The ⁴D terms of g¹³ with Coulomb repulsion on a sphere: a test of Hund's first rule by pair counting

13 electrons occupy the 18 states of one l = 4 shell, without spin–orbit coupling. With n_λ the number of pairs of orbital angular momentum λ,
H = 100 n₀ + 17 n₁ + 20 n₂ − 7 n₃ − n₄ − 17 n₅ − 6 n₆ − 18 n₇ + 20 n₈,
scaled and rounded from Coulomb repulsion on a sphere's surface, less its monopole part. Bound E, the lowest of the six ⁴D terms, and compare it with the term that Hund's rules pick.

Bounds are rounded outwards (lower ones down, upper ones up), the certificate's collected terms down, and the distance to Hund's term up. Gaps and percentages come from the printed numbers.

Hund's term ⁶N occurs once and contains the determinant with m = 4, …, −4 up and m = 4, 3, 2, 1 down. That has n₀ = 4/9, n₁ = 13/3, n₂ = 20/9, n₃ ≈ 10.62, n₄ = 4, n₅ ≈ 17.57, n₆ = 52/9, n₇ ≈ 25.48 and n₈ = 68/9, so, from the unrounded numbers, E(⁶N) ≈ −556.65.

Minimizing ⟨H⟩ over mean n_λ ≥ 0, under conditions that every state obeys, bounds E from below. Of the 78 pairs, spin 3/2 makes Y = n₁ + n₃ + n₅ + n₇ = S(S + 1)/2 + 3·13·11/8 = 111/2 triplets. L = 2 fixes X = 2 n₁ + 6 n₂ + 12 n₃ + 20 n₄ + 30 n₅ + 42 n₆ + 56 n₇ + 72 n₈ at 6 + 13·11·20 = 2866. So E ≥ −1088.4, at n₅ ≈ 45.65, n₆ = 45/2 and n₇ = 128/13. The squares of the charge and spin multipoles of rank k ≤ 8 can't be negative: G_k = 13 + 2 Σ R_k n_λ ≥ 0 and G′_k = 39 + 2 (Σ_(λ odd) − 3 Σ_(λ even)) R_k n_λ ≥ 0, with the 6j symbol R_k = 9(−1)^λ{4 4 λ; 4 4 k}. The five holes form pairs too. In a channel of w = 2λ + 1 (singlet) or 3(2λ + 1) (triplet) states, reordering the operators counts h_λ = n_λ + w(1 − 2·13/18) ≥ 0 of them, so n₀ ≥ 4/9, n₁ ≥ 4, n₂ ≥ 20/9, n₃ ≥ 28/3, n₄ ≥ 4, n₅ ≥ 44/3, n₆ ≥ 52/9, n₇ ≥ 20 and n₈ ≥ 68/9. With v particles unpaired (the seniority), the quasi-spin Casimir gives n₀ = (13 − v)(7 − v)/36. Only v = 5 occurs here, so n₀ = 4/9.

Each step imposes the violated condition that raises the bound most. Only the closest runners-up are named, and bounds come from the unrounded minima.
1. G₂ = 13 + (1540 n₀ + 1309 n₁ + 883 n₂ + 334 n₃ − 230 n₄ − 665 n₅ − 791 n₆ − 392 n₇ + 784 n₈)/770 is −54.6 there. Imposing G₂ ≥ 0 gives E ≥ −748.6, at n₃ ≈ 19.20, n₄ ≈ 19.56, n₇ ≈ 36.30 and n₈ ≈ 2.94. In its place, n₈ ≥ 68/9 would give −883.2, G′₆ (which was −29) would give −955.8 and n₁ ≥ 4 would give −956.7.
2. G₄ = 13 + (2002 n₀ + 1001 n₁ − 299 n₂ − 949 n₃ − 467 n₄ + 581 n₅ + 721 n₆ − 784 n₇ + 196 n₈)/1001 is −42.2 there. Imposing G₄ ≥ 0 gives E ≥ −594.4, at n₁ ≈ 9.74, n₃ ≈ 15.70, n₆ ≈ 21.50, n₇ ≈ 30.06 and n₈ ≈ 0.998. In its place, n₅ ≥ 44/3 would give −642.3, n₈ ≥ 68/9 would give −659.4 and G′₇ (which was −27) would give −681.3.
3. Imposing n₀ ≥ 4/9 gives E ≥ −567.0, at n₀ = 4/9, n₁ ≈ 9.36, n₃ ≈ 15.61, n₆ ≈ 21.26, n₇ ≈ 30.53 and n₈ ≈ 0.798. In its place, n₅ ≥ 44/3 would give −577.0.
4. Imposing n₅ ≥ 44/3 gives E ≥ −549.6, at n₀ = 4/9, n₁ ≈ 1.19, n₃ ≈ 22.55, n₅ = 44/3, n₆ ≈ 13.09, n₇ ≈ 17.10 and n₈ ≈ 8.97. In its place, n₈ ≥ 68/9 would give −552.6.
5. Imposing n₂ ≥ 20/9 gives E ≥ −546.0, at n₀ = 4/9, n₁ ≈ 1.73, n₂ = 20/9, n₃ ≈ 19.12, n₅ = 44/3, n₆ ≈ 12.24, n₇ ≈ 19.98 and n₈ ≈ 7.59. In its place, n₁ ≥ 4 would give −548.3.
6. Imposing n₁ ≥ 4 gives E ≥ −545.0, at n₀ = 4/9, n₁ = 4, n₂ = 20/9, n₃ ≈ 12.99, n₄ ≈ 4.85, n₅ = 44/3, n₆ ≈ 8.74, n₇ ≈ 23.84 and n₈ ≈ 6.24. In its place, n₄ ≥ 4 would give −545.2.
7. Imposing n₈ ≥ 68/9 gives E ≥ −536.6, at n₀ = 4/9, n₁ = 4, n₂ = 20/9, n₃ ≈ 6.96, n₄ ≈ 11.81, n₅ ≈ 20.50, n₆ ≈ 0.471, n₇ ≈ 24.04 and n₈ = 68/9.
8. Imposing n₆ ≥ 52/9 gives E ≥ −525.7, at n₀ = 4/9, n₁ = 4, n₂ = 20/9, n₃ ≈ 10.50, n₄ = 13/2, n₅ ≈ 19.00, n₆ = 52/9, n₇ ≈ 22.00 and n₈ = 68/9. In its place, G₅ (which was −10) would give −526.7.
Now all 25 hold. For a certificate, subtract the conditions with rounded multipliers, collect terms, and give all 78 pairs the lowest coefficient:
H ≥ H − 6.033 G₂ − 84.72 h₀ − 10.59 h₂ − 15.15 h₁ − 19.33 h₈ − 2.051 h₆ + 11.38 (Y − 111/2) + 0.1207 (X − 2866)
≥ −776.260 + 3.214 n₀ + 3.215 n₁ + 3.215 n₂ + 3.211 n₃ + 3.216 n₄ + 3.211 n₅ + 3.215 n₆ + 3.210 n₇ + 3.217 n₈
≥ −776.260 + 78·3.210 ≥ −525.9. The unrounded certificate, which isn't printed, proves the stronger −525.7.

The best ⁴D vector in 84 determinants, with n_λ ≈ 0.44, 4.39, 2.61, 11.19, 5.16, 17.62, 6.72, 22.30, 7.56, gives E ≤ −502.0. Its excess of 23.9 over −525.9 comes from the certificate's terms (multiplier times value in the unrounded state), led by 6.033·1.89 for G₂ (48%), 15.15·0.394 for h₁ (25%), 10.59·0.389 for h₂ (17%) and 2.051·0.942 for h₆ (8%). The linear program (5 ms) leaves a gap of 43% of 54.7, that vector's distance to ⁶N. For O cubic in the fermion operators, O†O + OO† ≥ 0 has no three-body part. These T1 and T2 conditions (0.1 s) raise the bound to −516.5 (gap 27%).
So 40.1 ≤ E − E(⁶N) ≤ 54.7, with the lower bound from the run with T1 and T2, whose own certificate isn't printed. The ⁴D terms obey Hund's first rule, as is proved from step 4 on.

Lower and upper bounds on the lowest term of each of these types, measured from ⁶N:
term | how many | linear program | + T1, T2 | at most
⁴S | 1 | 31.6 | 41.5 | 61.5
⁴P | 4 | 31.4 | 40.9 | 65.7
⁴D | 6 | 30.9 | 40.1 | 54.7
⁴F | 8 | 30.2 | 39.3 | 51.2
⁴G | 9 | 29.2 | 38.2 | 50.6
⁴H | 9 | 28.0 | 36.9 | 48.6
⁴I | 9 | 26.5 | 35.3 | 48.3
⁴K | 8 | 24.9 | 33.4 | 51.7
⁴L | 7 | 22.9 | 31.3 | 44.2